Do 4dδ and 6hπ cross in NaF¹⁹⁺?

An electron in ℝ³ has H = −½Δ − 11/r_A − 9/r_B in atomic units, with A and B fixed R apart. In ξ = (r_A+r_B)/R and η = (r_B−r_A)/R, the level 4dδ has axial angular momentum m = 2, one node in ξ and no node in η, and 6hπ has m = 1, no node in ξ and 4 nodes in η (the names are those of the united atom). Are their energies E(R) ever equal?

Bounds are rounded outwards (lower ones down, upper ones up). The column "apart by at least" and the percentage come from the printed bounds.

4dδ starts from charge 20's 4d as −25/2 + (165/14)R². At large R, 4dδ becomes A's n = 4 parabolic state with n₁ = 1, n₂ = 0, at −121/32. There it is about −121/32 − 9/R + 54/(11R²).
6hπ starts from charge 20's 6h as −50/9 − (10/39)R². 2pπ, 3dπ, 4fπ, 5gπ and 6hπ never cross, so at large R they end at −121/8 (n = 2 on A), −81/8 (n = 2 on B), −121/18 (n = 3 on A), −9/2 (n = 3 on B) and −121/32 (n = 4 on A), 6hπ with parabolic numbers n₁ = 0, n₂ = 2. There it is about −121/32 − 9/R − 108/(11R²).
These series put 4dδ lower at small R and 6hπ lower at large R.

With E = −2p²/R², 2r_Ar_B(H−E) is the sum of X = −∂(ξ²−1)∂ + m²/(ξ²−1) + p²(ξ²−1) − 20Rξ on ξ > 1 and Y = −∂(1−η²)∂ + m²/(1−η²) + p²(1−η²) − 2Rη on |η| < 1. 4dδ pairs X's second eigenvalue α with Y's lowest β, and 6hπ the lowest with the fifth. As α + β grows with p and vanishes at the level, a level is above a trial energy exactly when its α + β > 0 there. On Laguerre and Legendre series, X and Y are diagonal plus a sum of squares. Dropping the squares beyond a cut gives exact floors under α and β, and zeroing the coefficients beyond it gives ceilings.
At R = 2 and p = 3.7, 4dδ has α ≤ −18.8 and β ≤ 16.4, so α + β ≤ −2.4; 6hπ has α ≥ −36.8 and β ≥ 37.2, so α + β ≥ 0.4. So 4dδ < −2(3.7/2)² < 6hπ.
At R = 3 and p = 5.5, 4dδ has α ≥ −22 and β ≥ 25, so α + β ≥ 3; 6hπ has α ≤ −48.6 and β ≤ 46.6, so α + β ≤ −2. So 6hπ < −2(5.5/3)² < 4dδ.
Hence they cross between 2 and 3. At 3, cuts at N Laguerre and L Legendre terms give:
N | L | 6hπ | 4dδ | apart by at least | time
3 | 6 | [−8.23, −6.73] | [−6.33, −6.25] | 0.4 | 30 ms
3 | 8 | [−7.39, −7.09] | [−6.29, −6.25] | 0.8 | 30 ms
3 | 10 | [−7.116, −7.109] | [−6.288, −6.257] | 0.821 | 30 ms
4 | 10 | [−7.115, −7.110] | [−6.266, −6.265] | 0.844 | 20 ms

Bisecting [2, 3], with cuts that enclose each level to 1/30 of their difference before rounding:
R | 4dδ | 6hπ | lower | N, L (each the larger of the two levels')
2.5 | [−6.69, −6.67] | [−7.06, −7.04] | 6hπ | 4, 9
2.2 | [−7.00, −6.99] | [−6.89, −6.88] | 4dδ | 4, 9
2.4 | [−6.79, −6.77] | [−7.02, −7.00] | 6hπ | 4, 9
2.3 | [−6.882, −6.881] | [−6.954, −6.951] | 6hπ | 4, 9
2.25 | [−6.938, −6.937] | [−6.921, −6.920] | 4dδ | 4, 10
2.28 | [−6.904, −6.903] | [−6.940, −6.939] | 6hπ | 4, 10
2.26 | [−6.92625, −6.92623] | [−6.92680, −6.92679] | 6hπ | 5, 11
2.255 | [−6.9320, −6.9319] | [−6.9236, −6.9235] | 4dδ | 4, 11
A crossing lies in [2.255, 2.26], a range of 0.22%. The product RE falls as R grows, by the virial theorem, so the energy there is between 2.26×(−6.9263)/2.255 ≥ −6.942 and 2.255×(−6.9319)/2.26 ≤ −6.916, using long cuts for 4dδ's floor at 2.26 and its ceiling at 2.255.

There, uncertified, 4dδ has kinetic energy 4.36, ⟨ξ⟩ = 1.67 and ⟨η⟩ = 0.48 in its eigenfunctions of X and Y, and 6hπ has 8.38, 1.42 and −0.03, so the slopes differ by 4.02/2.26 ≈ 1.8.

Since RE falls, on a stretch [x, y] the difference 4dδ − 6hπ is at least (y × 4dδ's floor at y − x × 6hπ's ceiling at x)/y:
on [5.3, 6], (5.3×5.94 − 6×5.14)/6 ≥ 0.107;
on [4.44, 5.3], (4.44×6.45 − 5.3×5.3)/5.3 ≥ 0.103;
on [3.58, 4.44], (3.58×6.93 − 4.44×5.56)/4.44 ≥ 0.0277;
on [3.04, 3.58], (3.04×7.1 − 3.58×6)/3.58 ≥ 0.0290;
on [3, 3.04], (3×7.11 − 3.04×6.24)/3.04 ≥ 0.776.
That excludes a crossing from 3 to 6.